The magnetization curve of the spin-(½, 3/2, ½) Heisenberg chain of linked isosceles triangles

Each cell n ∈ ℤ has spins aₙ, bₙ and cₙ of lengths ½, 3/2 and ½ (ħ = 1), and

H = H₀ − h Sᶻ_total, with H₀ = Σₙ [aₙ·bₙ + bₙ·cₙ + 0.75 aₙ·cₙ + 2 cₙ·aₙ₊₁].

Bound M, the ground state's Sᶻ per cell, for h ≥ 0.

Bounds on energies, M and h are rounded outwards (lower ones down, upper ones up). Widths come from the printed bounds.

Let e(h) be the ground-state energy per cell. At h = 3.2, the translates of

K = a₁·b₁ + b₁·c₁ + 0.75 a₁·c₁ + 2 c₁·a₂ − 1.72 aᶻ₁ − 1.48 aᶻ₂ − 3.2 bᶻ₁ − 3.2 cᶻ₁

add up to H. The lowest sectors of K begin at −3.777 for total Sᶻ = 0 (8 states), −6.579 for 1 (7), −6.582 for 2 (4) and −5.8125 for 3 (1). So e(3.2) ≥ −6.582.

Below, L ≤ e comes in the same way from clusters of up to eight spins, with the best added operator that cancels between translates. These are separate certificates, which are not printed, and L(3.2) = −6.5416 improves on the bound from K. A matrix-product state with ⟨H₀⟩ ≤ ε and magnetization m (both rounded safely) gives e ≤ U = ε − hm, rounded up. Reversing all spins shows that M ≥ 0 for h > 0. A ground state at h is a trial state at h′, so (h′ − h)M ≤ U(h) − L(h′), and the best h′ on each side gives the last column. A cluster certificate proves M = 2.5 for h > 4.251.

h | ε | m | U | L | proved M
0 | −2.7493 | 0 | −2.7493 | −2.769 | within ±0.30
0.4 | −2.6501 | 0.5 | −2.8501 | −2.867 | 0.20 to 0.71
0.8 | −2.3897 | 0.8989 | −3.1088 | −3.134 | 0.60 to 1.14
1.2 | −1.9925 | 1.2988 | −3.551 | −3.564 | 1.04 to 1.48
1.6 | −1.7398 | 1.5 | −4.1398 | −4.1414 | 1.439 to 1.502
2 | −1.7398 | 1.5 | −4.7398 | −4.7414 | 1.4960 to 1.5015
2.4 | −1.7398 | 1.5 | −5.3398 | −5.3414 | 1.4980 to 1.5023
2.8 | −1.7398 | 1.5 | −5.9398 | −5.9414 | 1.4986 to 1.5045
3.2 | −1.7398 | 1.5 | −6.5398 | −6.5416 | 1.499 to 1.542
3.6 | −1.0535 | 1.6925 | −7.1465 | −7.1564 | 1.51 to 1.90
4 | 0.1912 | 2.0219 | −7.8964 | −7.9061 | 1.85 to 2.30
4.4 | 2.1875 | 2.5 | −8.8125 | −8.8125 | 2.5

The trial energy −1.7398 − 1.5h exceeds L(1.6) by at most 0.0016 and L(3.2) by at most 0.0018, so 1.5 − 0.0016/(h − 1.6) ≤ M ≤ 1.5 + 0.0018/(3.2 − h) in between. For 2 ≤ h ≤ 2.8, this keeps M within 1.4960 to 1.5045, where 3/2 is 3/5 of saturation. The trial state at h = 1.6 has, averaged over n, ⟨aᶻₙ⟩ = 0.032, ⟨bᶻₙ⟩ = 1.436, ⟨cᶻₙ⟩ = 0.032, ⟨aₙ·bₙ⟩ = −0.180, ⟨bₙ·cₙ⟩ = −0.180, ⟨aₙ·cₙ⟩ = −0.030 and ⟨cₙ·aₙ₊₁⟩ = −0.679.

At h = 2.4, the rows 1.6 and 3.2 give (−4.1414 + 5.3398)/0.8 ≤ M ≤ (−5.3398 + 6.5416)/0.8. That interval depends on the cluster (a run of sites in the order a₁, b₁, c₁, a₂, …) as follows. The row a₁…a₂ beats the −6.582 of K on the same cluster, because K has only simple weights and no other added operator.

best of up to three clusters of each length, by the sum of both L | L(1.6) | L(3.2) | M(2.4) | width, as a part of saturation | time
a₁…a₂ | −4.448 | −6.581 | 1.11 to 1.56 | 18% | 0.08 s
a₁…b₂ | −4.174 | −6.575 | 1.457 to 1.544 | 3.5% | 0.2 s
b₁…a₃ | −4.155 | −6.554 | 1.481 to 1.518 | 1.5% | 0.3 s
a₁…a₃ | −4.1418 | −6.5421 | 1.4975 to 1.5029 | 0.22% | 1 s
first table (up to 8 spins) | −4.1414 | −6.5416 | 1.4980 to 1.5023 | 0.17% | 5 s

The rounded table can't prove an exactly flat plateau, but it limits how wide one can be. A state of magnetization M has ⟨H₀⟩ ≥ L + hM for every row of the first table. To be a ground state it must lie at or below every trial energy, which is possible only between the fields listed here for chosen values of M.

M | ⟨H₀⟩ ≥ | lowest h | highest h
1/2 | −2.667 | (−2.667 + 2.7493)/0.5 ≥ 0.16 | (−2.3897 + 2.667)/(0.8989 − 0.5) ≤ 0.70
3/2 | −1.7414 | (−1.7414 + 1.9925)/(1.5 − 1.2988) ≥ 1.24 | (−1.0535 + 1.7414)/(1.6925 − 1.5) ≤ 3.58